Two electrons on a ring with a barrier

Two electrons (ħ = m = 1) move in the continuum on a ring of circumference 16, with −8 ≤ x ≤ 8, in the potential v(x) = 2χ[−0.25, 0.25], where χ is 1 on its interval and 0 elsewhere. They have the softened Coulomb repulsion w(r) = 1/√(r² + 0.25) along the chord r = (16/π)|sin(πΔx/16)|. E is the lowest singlet without flux. What does a flux Φ of half a quantum do?

Bounds, including those on w and one-electron levels, are rounded outwards (lower ones down, upper ones up). Tabulated gaps come from the printed numbers.

The lowest one-electron levels are:
Φ | orbital | free wavenumber | energy to first order in v | certified at least
0 | 1 | 0 | 0 + 0.063 | 0.015
0 | 2, 3 | ±(1/8)π | 0.077 + 0.063 ± 0.062 | 0.077, 0.143
0 | 4, 5 | ±(1/4)π | 0.308 + 0.063 ± 0.061 | 0.309, 0.405
½ | 1, 2 | ±(1/16)π | 0.019 + 0.063 ± 0.062 | 0.019, 0.063
Dropping w gives E ≥ 2 × 0.015 = 0.030, and w ≥ w(16/π) ≥ 0.195 raises that to 0.225.

A preliminary trial state gives E ≤ 0.32. Bazley's inequality w ≥ P[P(w + c)⁻¹P]⁻¹P − c holds for any projection P and shift c > 0. If P keeps the orbital products with energy under the cutoff 0.32 + c, all others stay at or above 0.32, and a finite matrix gives the bound. For the orbitals (1,1) alone, ⟨w⟩ ≈ 0.541 would become 1/1.723 − 0.2 ≈ 0.380 at c = 0.2. The cutoff 0.52 keeps eleven singlets and gives 0.314. The best trial state's main configurations in the first eight orbitals have these uncertified weights.
orbitals | energy | in that matrix's lowest state | in the best trial state
(1,1) | 2 × 0.015 = 0.030 | 0.5678 | 0.5656
(2,2) | 2 × 0.077 = 0.154 | 0.2800 | 0.2812
(1,3) | 0.015 + 0.143 = 0.158 | 0.1321 | 0.1323
(3,3) | 2 × 0.143 = 0.286 | 0.0184 | 0.0187
(2,4) | 0.077 + 0.309 = 0.386 | 0.0012 | 0.0013
(1,5) | 0.015 + 0.405 = 0.420 | 0.0005 | 0.0005
(3,5) | 0.143 + 0.405 = 0.548 | left out | 0.0003
all others | – | under 0.0005 | 0.0001

Rayleigh–Ritz gives upper bounds, and gaps are relative to w's effect, 0.285.
c | cutoff | states | lower | upper | gap | time
0.2 | 0.52 | 11 | 0.31491 | 0.31534 | 0.15% | 20 ms
1 | 1.32 | 27 | 0.315001 | 0.315065 | 0.022% | 20 ms
3 | 3.32 | 72 | 0.315018 | 0.315040 | 0.0077% | 30 ms
10 | 10.32 | 219 | 0.315022 | 0.315034 | 0.0042% | 60 ms
At the fixed cutoff 3.32, c = 0.15 gives 0.314992, c = 1.5 gives 0.315012, c = 3 gives 0.315018 and c = 3.3 gives only the omitted states' 3.32 − 3.3 = 0.02. Altogether 0.315022 ≤ E ≤ 0.315034. Even without w, the enclosures of the orbital energies would leave a gap of 5.5×10⁻⁶.

The same method encloses the other states.
state | bound without w | main orbitals and weight | lower | upper | minus E
lowest triplet at Φ = 0 | 0.092 | (1,2), 95% | 0.325276 | 0.325291 | [0.010242, 0.010269]
lowest singlet at Φ = ½ | 0.038 | (1,1), 47% | 0.324352 | 0.324367 | [0.009318, 0.009345]
lowest triplet at Φ = ½ | 0.082 | (1,2), 96% | 0.316048 | 0.316060 | [0.001014, 0.001038]
The flux raises the ground state by between 0.001014 and 0.001038. The ground state is a singlet at Φ = 0 and a triplet at Φ = ½.

Other repulsions give:
w | ground state at Φ = 0 | at Φ = ½ | shift
0.1/√(r² + 0.25) | singlet [0.07856, 0.07858] | singlet [0.08803, 0.08804] | [0.00945, 0.00948]
0.25/√(r² + 0.25) | singlet [0.13041, 0.13043] | singlet [0.14088, 0.14089] | [0.01045, 0.01048]
0.5/√(r² + 0.25) | singlet [0.19775, 0.19777] | triplet [0.20252, 0.20254] | [0.00475, 0.00479]
1.5/√(r² + 0.25) | singlet [0.42617, 0.42619] | triplet [0.42648, 0.42650] | [0.00029, 0.00033]